11 repelling beads joined by 14 springs

Classical beads a to k move in a plane. Each of the springs ab, bc, bg, bh, cd, ci, ck, de, ef, ej, ek, fg, fh, fi has the energy r²/2, and each of the 55 pairs of beads adds −ln r, r being their distance. Springs can cross. Enclose the lowest energy E₀.

Bounds are rounded outwards (lower ones down, upper ones up), the best c down, and energies in other dimensions up. Unless stated otherwise, gaps come from the printed bounds.

For any w > 0, −ln r ≥ m(w) − wr²/2 with m = (1 + ln w)/2, and equality at w = 1/r². Giving each pair a weight w leaves Σ m(w) plus a quadratic form in the positions, with the matrix Ω = L − L(w), where L is the springs' graph Laplacian and L(w) that of the weights. So Ω ⪰ 0 proves E₀ ≥ Σ m(w).

Equal weights. The degrees are 1, 4, 4, 2, 4, 4, 2, 2, 2, 1, 2, and det(λ − L) = λ(λ − 2)²(λ⁴ − 11λ³ + 36λ² − 39λ + 12)(λ⁴ − 13λ³ + 56λ² − 89λ + 44). Its lowest nonzero root, 0.51808, must cover the eigenvalue 11w of L(w), so w = 0.04709 (rounded down) and E₀ ≥ −56.54.

Paths. There are 14, 25, 13, 2, 1 pairs at graph distances D = 1, 2, 3, 4, 5. Try w = c/D². By Cauchy–Schwarz a pair's r² is at most D times the sum of r² along a shortest path, so it loads each spring there by c/D, shared equally among such paths. The loads, divided by c, are
bc ef: 1 + 6/2 + (11/2)/3 + 1/4 + (1/2)/5 = 6.1833
ab ej: 1 + 3/2 + 4/3 + 1/4 + 1/5 = 4.2833
cd ck fg fh: 1 + 3/2 + (11/4)/3 + (1/2)/4 + (1/4)/5 = 3.5917
ci fi: 1 + 4/2 + 1/3 = 3.3333
bg bh de ek: 1 + 3/2 + (7/4)/3 + (1/2)/4 + (1/4)/5 = 3.2583
Loads up to 1 keep Ω ⪰ 0, so c ≈ 0.1617. The unrounded c gives m ≈ −0.4109, −1.1041, −1.5095, −1.7972, −2.0204 and E₀ ≥ −58.60. Testing Ω directly allows c = 0.2646, for −45.06.

Free weights. E is convex in the Gram matrix of the beads, so its minimum in 10 dimensions is easy to find, and its unrounded distances give the best w, here rounded down.
pairs | D | r | w | m | r in 2D
ab ej | 1 | 2.163 | 0.213 | −0.2732 | 2.15
bc ef | 1 | 2.976 | 0.112 | −0.5946 | 3.11
bg bh de ek | 1 | 1.509 | 0.439 | 0.0884 | 1.09–1.93
cd ck fg fh | 1 | 1.893 | 0.279 | −0.1383 | 1.70–2.00
ci fi | 1 | 1.499 | 0.444 | 0.0940 | 1.19
ac fj | 2 | 4.944 | 0.0409 | −1.0983 | 5.02
ag ah dj jk | 2 | 3.213 | 0.0968 | −0.6676 | 3.10–3.50
bd bk eg eh | 2 | 4.682 | 0.0456 | −1.0439 | 4.62–5.11
bf ce | 2 | 2.447 | 0.167 | −0.3949 | 2.66
bi ei | 2 | 2.916 | 0.117 | −0.5728 | 2.64
cf | 2 | 2.041 | 0.24 | −0.2136 | 2.39
cg ch df fk | 2 | 3.230 | 0.0958 | −0.6727 | 2.92–3.84
di gi hi ik | 2 | 2.799 | 0.127 | −0.5318 | 2.07–2.82
dk gh | 2 | 1.578 | 0.401 | 0.0431 | 1.07
ad ak gj hj | 3 | 6.644 | 0.0226 | −1.3949 | 6.65–6.99
af cj | 3 | 4.589 | 0.0474 | −1.0246 | 4.78
ai ij | 3 | 4.953 | 0.0407 | −1.1008 | 4.76
be | 3 | 4.982 | 0.0402 | −1.1069 | 5.28
dg dh gk hk | 3 | 4.719 | 0.0449 | −1.0517 | 4.15–5.64
ae bj | 4 | 7.090 | 0.0198 | −1.4610 | 7.38
aj | 5 | 9.201 | 0.0118 | −1.7198 | 9.51
Ω has the diagonal 0.388, 2.362, 2.199, 0.403, 2.362, 2.199, 0.403, 0.403, 0.289, 0.388, 0.403, and exact elimination finds only the positive pivots 0.388, 0.764, 1.35, 0.1, 0.214, 0.376, 0.002, 0.002, 0.002, 0.001. So E₀ ≥ −37.46. Weights of 14 digits (0.01 s) give −37.41, and with the best of 150 descents in 2D,
−37.41 ≤ E₀ ≤ −36.31.

Relative to the spring energy, which the virial theorem fixes at 27.5, the gap is 74% with equal weights, 81% with paths, 32% with the best c and 4.0% with free weights. The relaxed optimum spans 5 dimensions (numerically), with Σx² = 70.5, 7.39, 2.47, 1.25, 1.25 along its principal axes. The trial has Σx² = 75.9, 10.6. Of the gap, from unrounded values, 1.4% is the quadratic form Ω, and the tangents lose 98.6%, led by the rows of bg (29.0%), dk (21.6%) and di (13.6%). The best energies found in 1D (−32.60) and in 3D (−37.35) obey the same bound.